Lowest level of a polyomino of 15 squares with attractive, free and repulsive walls

A B · · · ·
C D · · · ·
E F G H I ·
J K L M N O

In the union of these 15 unit squares, a particle has the energy ∫|∇ψ|² + ∮αψ², so that ∂ψ/∂n + αψ = 0 on the boundary. Here α = 1 along the top of GHI and the right of I; α = 0 (free, or Neumann) along the left of ACEJ, the right of BD and the right of O; and α = −1 on every other wall. Bound the lowest eigenvalue λ, in the continuum, and decide its sign. How does λ respond to a change of one wall?

Bounds are rounded outwards (lower ones down, upper ones up). Gaps come from the printed numbers.

A constant ψ gives λ ≤ (1×4 − 1×9)/15 = −1/3. Along a straight run of squares, the energy per unit probability is at least the lowest level of an interval with the same length and end coefficients.

direction | runs | length | α at the ends | level ≥
along x | AB, CD | 2 | 0, 0 | 0
along x | EFGHI | 5 | 0, 1 | 0.069
along x | JKLMNO | 6 | 0, 0 | 0
along y | ACEJ, BDFK | 4 | −1, −1 | −1.067
along y | GL, HM, IN | 2 | −1, 1 | −1
along y | O | 1 | −1, −1 | −2.383

No square's two runs are cheaper than O's, so slicing gives λ ≥ −2.383.

From above, try a piecewise bilinear ψ with these corner values:

 0  0  0  ·  ·  ·  ·
 0  0  0  ·  ·  ·  ·
 0  0  0  1  1  0  ·
 1  1  1  2  3  7 17
 2  2  3  5  9 15 16

Summed over A to O, ∫|∇ψ|² = (0 + 0 + 0 + 0 + 6 + 6 + 12 + 16 + 160 + 6 + 16 + 52 + 168 + 448 + 336)/6 = 613/3 and ∫ψ² = (0 + 0 + 0 + 0 + 12 + 12 + 42 + 118 + 346 + 84 + 118 + 298 + 894 + 2824 + 6954)/36 = 5851/18. The integral of ψ² is 1850/3 where α = −1 and 18 where α = 1. So λ ≤ −7098/5851 ≤ −1.213.

Hersch's method gives each shared edge its own number p, and adds p∫ψ² over that edge to the energy on one side and −p∫ψ² on the other, which changes nothing in total. Each square then separates into intervals with these Robin coefficients at their ends (α at walls), and λ is at least the lowest square's level. The table gives each interval's two coefficients and its ground state, with rounded constants and coordinates measured within the square, and adds up the exact levels, each rounded down.

square | x ends: ground state | y ends: ground state | level ≥
A | (0, −0.1): cosh(0.322x) | (−0.2, −1): cosh(1.25y − 0.16) | −0.104 − 1.572 = −1.676
B | (0.1, 0): cos(0.311(1−x)) | (−0.4, −1): cosh(1.31y − 0.31) | 0.096 − 1.726 = −1.630
C | (0, −0.4): cosh(0.678x) | (−0.9, 0.2): cosh(1.06(1−y) + 0.19) | −0.460 − 1.125 = −1.585
D | (0.4, 0): cos(0.593(1−x)) | (−1.3, 0.4): cosh(1.39(1−y) + 0.30) | 0.351 − 1.938 = −1.587
E | (0, −0.5): cosh(0.772x) | (−1, 0.9): cosh(1.02(1−y) + 1.4) | −0.596 − 1.033 = −1.629
F | (0.5, −0.8): cosh(0.880x + 0.65) | (−1, 1.3): sinh(0.956(1−y) + 0.94) | −0.774 − 0.914 = −1.688
G | (0.8, −0.8): exp(0.8x) | (−1, 1): exp(−y) | −0.640 − 1.000 = −1.640
H | (0.8, −0.8): exp(0.8x) | (−1, 1): exp(−y) | −0.640 − 1.000 = −1.640
I | (0.8, 1): cos(1.25x − 0.57) | (−1.7, 1): cosh(1.73(1−y) + 0.66) | 1.554 − 2.989 = −1.435
J | (0, −0.5): cosh(0.772x) | (−1, 1): exp(−y) | −0.596 − 1.000 = −1.596
K | (0.5, −0.7): cosh(0.767x + 0.78) | (−1, 1): exp(−y) | −0.588 − 1.000 = −1.588
L | (0.7, −0.8): cosh(0.826x + 1.2) | (−1, 1): exp(−y) | −0.682 − 1.000 = −1.682
M | (0.8, −0.8): exp(0.8x) | (−1, 1): exp(−y) | −0.640 − 1.000 = −1.640
N | (0.8, −0.9): cosh(0.920x + 1.3) | (−1, 1.7): sinh(0.905(1−y) + 0.59) | −0.847 − 0.819 = −1.666
O | (0.9, 0): cos(0.827(1−x)) | (−1, −1): cosh(1.54y − 0.77) | 0.684 − 2.383 = −1.699

Hence λ ≥ −1.699, set by O. Subdividing tightens this. Each row below uses the optimal p on its grid for the lower bound, and Rayleigh–Ritz with piecewise biquadratic functions for the upper one. The best trial state's kinetic energy is 0.971. Graded parts grow as 1:3:5:… from both ends.

parts per side | numbers p | functions | lower | upper | gap/kinetic energy | time
1 | 20 | 81 | −1.686 | −1.552 | 14% | 10 ms
2 equal | 100 | 281 | −1.629 | −1.571 | 6.0% | 20 ms
4 graded | 440 | 1041 | −1.597 | −1.581 | 1.6% | 30 ms
8 graded | 1840 | 4001 | −1.5870 | −1.5828 | 0.43% | 0.1 s
16 graded | 7520 | 15681 | −1.5842 | −1.5831 | 0.11% | 0.6 s

The attraction pulls λ below zero, which the constant trial state is the first to prove.

With a single wall changed, the same two methods give these enclosures of λ, for seven of the eight walls.

wall | α | lower | upper
right of I | 1 → 0 | −1.617 | −1.615
top of GHI | 1 → 0 | −1.593 | −1.590
bottom of JKLMNO | −1 → 0 | −0.9925 | −0.9924
right of O | 0 → ∞ | −1.025 | −1.024
top of AB | −1 → 0 | −1.585 | −1.583
left of ACEJ | 0 → ∞ | −1.585 | −1.582
top of O | −1 → 0 | −1.092 | −1.091